Lattice gas on a chain with the infinite-range repulsion 81(2/3)ʳ, altered at short range

Each site of an infinite chain holds at most one classical particle, and every pair at distance r costs V(r) = 81(2/3)ʳ, except that V(1) = 36 and V(3) = 36. Bound the least energy per site, E₀, over all configurations of density θ = 2/5, 3/7, 1/2 or 2/3.

Bounds, including those on the terms of a sum, are rounded outwards (lower ones down, upper ones up) after allowing for numerical error, so even a round value can move by one in the last place. Gaps come from the printed bounds.

Number the particles along the chain. The distance from one to its k-th successor is an integer with mean k/θ. If a potential U is convex, Jensen's inequality says that it costs least when that distance takes only the two nearest integers. Summing over k gives Hubbard's lower bound.

Here V = 36, 36, 36, 16, 32/3, 64/9, … is not convex, as its second difference is −20 at r = 3. The greatest convex U below V differs from it in U(2) = 88/3 and U(3) = 68/3.

Another bound treats distances below R exactly, by a linear program over the frequencies of R-site windows. The positive tail can be dropped, or kept as a convex potential by extending it linearly inwards. For R = 4 the extension is 32, 80/3 and 64/3 at r = 1, 2 and 3, which leaves 4, 28/3 and 44/3 for the windows. Hubbard's bound on the convex part is then added to theirs.

At θ = 2/5, k = 1 to 2 cost at least (U(2) + U(3))/2 = 26 and U(5) ≥ 10.666 per particle. Each further 2 in k adds 5 to the distances, and all those terms add at least 6.167. The sum, times θ, gives E₀ ≥ 17.133. The most even pattern, 10100 repeated, has E ≤ 21.134. Repeating 11000 does better, with E ≤ 17.437. So Hubbard's bound leaves a gap of 1.7% of that energy. The table gives the lower bounds from windows, with their gaps.

R | tail dropped | tail kept
4 | 7.200 (59%) | 17.133 (1.7%)
6 | 14.199 (19%) | 17.133 (1.7%)
8 | 16.088 (7.7%) | 17.397 (0.23%)
10 | 16.510 (5.3%) | 17.397 (0.23%)

So 17.397 ≤ E₀ ≤ 17.437.

At θ = 3/7, k = 1 to 3 cost at least (2U(2) + U(3))/3 ≥ 27.1111, (U(4) + 2U(5))/3 ≥ 12.4444 and U(7) ≥ 4.7407 per particle. Each further 3 in k adds 7 to the distances, and all those terms add at least 3.0576. The sum, times θ, gives E₀ ≥ 20.294. The most even pattern, 1010100 repeated, has E ≤ 24.105. Domains that repeat 11000 on 5/21 and 1110001100011000 on 16/21 of the chain do better, with E ≤ 21.214. So Hubbard's bound leaves a gap of 4.3%.

R | tail dropped | tail kept
4 | 10.285 (52%) | 20.738 (2.2%)
6 | 16.952 (20%) | 20.738 (2.2%)
8 | 19.682 (7.2%) | 21.090 (0.58%)
10 | 20.181 (4.9%) | 21.157 (0.27%)

So 21.157 ≤ E₀ ≤ 21.214.

At θ = 1/2, k = 1 costs at least U(2) ≥ 29.333 per particle. Each further step in k adds 2 to the distances, and all those terms add at least 28.799. The sum, times θ, gives E₀ ≥ 29.066. The most even pattern, 10 repeated, has E ≤ 32.401. Repeating 111000 does better, with E ≤ 31.029. So Hubbard's bound leaves a gap of 6.3%.

R | tail dropped | tail kept
4 | 18.000 (42%) | 30.622 (1.3%)
6 | 24.222 (22%) | 30.622 (1.3%)
8 | 29.358 (5.4%) | 30.797 (0.75%)
10 | 29.884 (3.7%) | 30.992 (0.12%)

So 30.992 ≤ E₀ ≤ 31.029.

At θ = 2/3, k = 1 to 2 cost at least (U(1) + U(2))/2 ≥ 32.6666 and U(3) ≥ 22.6666 per particle. Each further 2 in k adds 3 to the distances, and all those terms add at least 29.0526. The sum, times θ, gives E₀ ≥ 56.257. The most even pattern, 110 repeated, has E ≤ 67.369. Repeating 111011100 does better, with E ≤ 63.327. So Hubbard's bound leaves a gap of 11%.

R | tail dropped | tail kept
4 | 40.000 (37%) | 62.923 (0.64%)
6 | 52.666 (17%) | 63.146 (0.29%)
8 | 58.765 (7.2%) | 63.233 (0.15%)
10 | 61.417 (3.0%) | 63.275 (0.082%)

So 63.275 ≤ E₀ ≤ 63.327.

The linear programs took 0.7 s.